The quadrupole moment Θ_zz of HOAl from density matrices under an energy cap

HOAl is linear, in the order H–O–Al along z. It has O–H = 0.96 Å and O–Al = 1.69 Å. Ĥ is the Coulomb Hamiltonian of 10 electrons (12 more are frozen) in 9 orbitals: 5σ² 6σ² 2π⁴ 7σ² of Hartree–Fock (RHF) in cc-pVDZ, and the 4 virtual combinations closest to the STO-3G space. Its rounded integrals define a finite-basis problem, not the continuum one. Energies are in mEh, with totals counted from E(RHF) = −317.405 Eh. The Fock levels are 5σ −1291 (78% on O), 6σ −704 (64% on O), 2π −488 (94% on O), 7σ −314 (95% on Al), 3π 229 (94% on Al), 8σ 409 (59% on Al) and 9σ 687 (41% on H). Percentages are uncertified weights of orbitals on atoms and, below, of vectors in excitations i → a of the RHF determinant (only the largest are listed).

ψ is the lowest of 1436 ¹A₁ states (in C₂v), and A is the quadrupole moment Θ_zz, ½Σq(3z² − r²) over all charges q, about the centre of nuclear charge (in ea₀²). Operators are projected on these states. Enclose ⟨A⟩ in ψ by semidefinite programs over the 570 elements of the one- and two-electron density matrices, given the electron number N, the spin S and an upper bound U on the energy. Bounds are rounded outwards. Widths are taken from the printed bounds; other table entries, intermediate steps and diagnostics use unrounded values.

The one-electron matrix of A has the rounded eigenvalues −15.12, −7.43, −5.55, −3.04 (×2), −1.4, −0.43 (×2), 0.86, and the nuclei and frozen electrons add 38.43. Filling the unrounded ones from either end with 5 pairs gives A₋ = −30 ≤ A ≤ A₊ = 29.6. Shell by shell, RHF gives 38.432 (nuclei and frozen electrons) − 2×4.018 (5σ) − 2×5.075 (6σ) − 4×2.518 (2π) − 2×5.279 (7σ) ≈ −0.38. Every state has ⟨O†O⟩ ≥ 0 for O ~ aa (D), a†a† (Q) and a†a (G), and ⟨O†O + OO†⟩ ≥ 0 for aaa (T1) and a†aa (T2). For O ~ a†a that keep its spin and spatial symmetry, the eigenstate ψ also obeys 12 Brillouin equations ⟨[Ĥ, O]⟩ = 0 (B) and, being the lowest, stability, ⟨[O†, [Ĥ, O]]⟩ ≥ 0 (St). So ⟨A⟩ lies between the extremes of A over all density matrices that pass these tests and have ⟨Ĥ⟩ ≤ U; no gap is needed. With U = −58.85, from full CI, verified dual solutions give these intervals, whose widths are in units of 0.478, the distance from RHF's −0.383 to the uncertified true 0.095:
conditions | largest block | seconds | energy ≥ | ⟨A⟩ | width
D and occupations ≤ 2 | 21 | 0.66 | −4643 | [−30.0, 29.1] | 120
DQ | 21 | 0.82 | −907 | [−14.1, 12.6] | 56
DQG | 33 | 2.3 | −70 | [−1.9, 2.2] | 8.6
DQG + B | 33 | 2.2 | −70 | [−0.5, 0.9] | 2.9
DQG + T1 + T2 | 245 | 110 | −59.21 | [−0.28, 0.47] | 1.6
DQG + T1 + T2 + B | 245 | 100 | −59.21 | [−0.02, 0.21] | 0.48

B removes 66% of the DQG width. It cannot raise the energy bound, since the relaxed set is closed under orbital rotations. T1 and T2 take the distance from that bound to U from 11.15 to 0.36, for which a square-root law predicts a width of 4.1×√(0.36/11.15) ≈ 0.74; it is 0.75. Keeping occupations between 0 and 2, DQG + B gives [−0.6, 1.0] without D, [−1.0, 1.4] without Q and [−11.9, 9.3] without G.

On states of this N and S, with the squares O†O sorted by O's spin, the DQG certificates read, with rounded multipliers, A + 1.9 ⪰ 0.0947(U − Ĥ) + squares, whose mean in ψ includes 49% from singlet G, 29% from triplet G and 9.8% from singlet Q; and 2.2 − A ⪰ 0.0946(U − Ĥ) + squares, whose mean in ψ includes 47% from singlet G, 31% from triplet G and 9.5% from singlet Q. DQG's extreme one-electron density matrices (uncertified) differ most in:
element | of A | at the minimum | in ψ | at the maximum
7σ–8σ | 2.16 | −0.044 | 0.032 | 0.124
6σ–8σ | 3.69 | −0.082 | 0.001 | 0.078
7σ–9σ | 2.81 | −0.062 | 0.007 | 0.077
2π–3π | 1.04 | 0.003 | 0.045 | 0.112
The minimum has |⟨[Ĥ, O]⟩| = 160 for the rotation of 6σ into 8σ, and a violated doublet T2 condition, led by a†(7σ) a(7σ) a(3π). The maximum has |⟨[Ĥ, O]⟩| = 140 for the rotation of 6σ into 8σ, and a violated doublet T2 condition, led by a†(7σ) a(7σ) a(3π).

Looser caps give these intervals, beside the extremes over genuine states under the same cap:
cap U | all ¹A₁ states (uncertified) | DQG | DQG + B | DQG + B + St
none | – | [−30.0, 29.6] | [−23.4, 22.5] | [−19.2, 18.8]
0 (RHF) | [−4.6, 4.8] | [−5.0, 5.3] | [−1.5, 2.2] | [−1.5, 2.2]
−55.9 (CISD) | [−1.0, 1.2] | [−2.2, 2.5] | [−0.6, 1.0] | [−0.6, 1.0]
−58.85 (full CI) | [0.059, 0.131] | [−1.9, 2.2] | [−0.5, 0.9] | [−0.5, 0.9]

Under the RHF and CISD caps, DQG + B gives a narrower interval than perfect knowledge of which density matrices belong to states would. With no cap, B and St leave 64% of DQG's interval, and B alone 77%. The RHF value, −0.383, is first excluded by DQG + T1 + T2, and DQG + T1 + T2 + B proves that correlation in this space raises ⟨A⟩ by 0.36 to 0.60 ea₀². The sign of ⟨A⟩ is left open.